Zero-point energy of ²⁸Si³²S⁻ from local energies

The ²Π state of ²⁸Si³²S⁻, not rotating and with electron spin ignored, is modelled in cm⁻¹ on the whole line by

H = −2.542 d²/dx² + V, V = 35370y² − 200y³ + 2500y⁴, y = 1 − e⁻ˣ < 1.

Here x = 1.5(r − 2.042) for a bond length r in Å, and the reduced mass 14.921 u gives the kinetic coefficient K = 2.542. V was fitted to B3LYP/def2-TZVPPD energies from 1.82 to 2.38 Å (rms error 3 cm⁻¹ about its unrounded minimum) and made to keep a single well outside that range; the rounded numbers define H.

Enclose the lowest eigenvalue E₀, and test the spectroscopic formulas for ²⁸Si³²S⁻ against it. All claims are about this model, not about experiment.

Bounds, including any figure marked "at least", are rounded outwards (lower ones down, upper ones up). Slacks and percentages come from the printed numbers.

Expanding, V = 35370(x² − 1.006x³ + 0.6625x⁴ + …). Perturbation theory then gives levels Y₀₀ + ωₑ(v + ½) − ωₑxₑ(v + ½)², with ωₑ = 2√(2.542·35370) = 599.701726, ωₑxₑ = 2.294205 and Dunham's constant Y₀₀ = 0.069156.

A Morse curve D(y − η)² has levels (2v + 1)√(KD)(1 − η) − K(v + ½)². With D = 35386 and η = 1.1×10⁻⁵, V minus that curve is about −4.282×10⁻⁶ + 0.7785y − 16y² − 200y³ + 2500y⁴, which is at least −0.042 (lowest at y = 0.087). So

E₀ ≥ √(2.542·35386)·0.999989 − 2.542/4 − 0.042 ≥ 299.23.

For A = d/dx + W(y), H = K A†A + U with U = V − KW² + K(1 − y)dW/dy, so E₀ ≥ min U. A linear W repeats the Morse comparison. A term wy² in W would cancel the −200y³ at w ≈ −0.333, and keeps U bounded below for |w| < √(2500/2.542) = 31.4. Take

W = −0.5028 + 118y − 0.33y²,
U ≈ 299.3134 + 0.002034y − 23.97y² − 2.029y³ + 2500y⁴.

U has minima 299.2564 at y = −0.069 and 299.2553 at y = 0.070, so E₀ ≥ 299.255. That removes 22% of the Morse bound's slack. It is still 0.091 under the best upper bound below, 299.3459341. In an uncertified grid solution the discarded K⟨A†A⟩ accounts for 6.8×10⁻⁵ cm⁻¹, and the rest is the mean of U above the bound.

From above, take φ = exp(−117.5x − 118e⁻ˣ). Integrating by parts, 236⟨yⁿ⁺¹⟩ = (1 − n)⟨yⁿ⟩ + n⟨yⁿ⁻¹⟩, so ⟨y⟩ = 0.004237, ⟨y²⟩ = 0.00423728814, ⟨y³⟩ = 1.795×10⁻⁵ and ⟨y⁴⟩ = 5.37117×10⁻⁵. The kinetic energy is 2.542·117.5/2, and

E₀ ≤ ⟨H⟩ ≈ 149.342500 + 149.872881 − 0.003591 + 0.134279, at most 299.34607.

The local energy Hφ/φ ≈ 299.32 − 24.81y² − 200y³ + 2500y⁴ has variance σ² = 0.18387. Also V ≥ 35400y² − 1, which puts E₁ above 893.2. Temple's inequality, E₀ ≥ ⟨H⟩ − σ²/(E₁ − ⟨H⟩), then lowers ⟨H⟩ by 0.18387/(893.2 − 299.34607) ≈ 0.000310, to E₀ ≥ 299.34576.

Now multiply φ by a polynomial F(y). Any positive ψ gives Barta's bound E₀ ≥ min Hψ/ψ, which is the factorization with W = −ψ′/ψ; a linear program chooses F for it. Temple's bound uses the F of lowest energy (Ritz's). Each slack is the distance below 299.3459341, relative to the anharmonic shift |E₀ − ωₑ/2| = 0.505.

degree ≤ | Barta | slack | Temple | slack | Ritz (upper) | time
0 | 299.11 | 47% | 299.34576 | 0.034% | 299.34607 | 100 ms
2 | 299.23 | 23% | 299.345837 | 0.019% | 299.345966 | 400 ms
4 | 299.261 | 17% | 299.3459328 | 0.00026% | 299.3459344 | 400 ms
6 | 299.3440 | 0.38% | 299.3459340 | 2.0×10⁻⁵% | 299.3459341 | 700 ms
8 | 299.345864 | 0.014% | 299.3459340 | 2.0×10⁻⁵% | 299.3459341 | 1.2 s

Barta's certificate for degree ≤ 4 is F = 1 + 0.003y + 0.004y² + 0.126y³ + 0.03y⁴. Its local energy dips to 299.2615 at y = −0.066 and 299.2622 at y = 0.061, while φ has an rms width of 0.065 in y. Sturm's theorem shows that neither F nor (H − 299.261)(Fφ)/φ has a root with y ≤ 1.

Barta's bound passes Temple's for φ alone at degree 8. For ²⁸Si³²S⁻ the best enclosure is 299.3459340 ≤ E₀ ≤ 299.3459341 cm⁻¹. Hence ωₑ/2 = 299.851 is too high by at least 0.50, ωₑ/2 − ωₑxₑ/4 = 299.2773 is too low by at least 0.068 and ωₑ/2 − ωₑxₑ/4 + Y₀₀ = 299.346468 is too high by at least 0.00053.

Gaps and ratios use the printed bounds unless stated. Intermediate decimals and uncertified values are each rounded from full precision. The final lower bound is the table's at degree 6, and the worked certificates are lower rungs.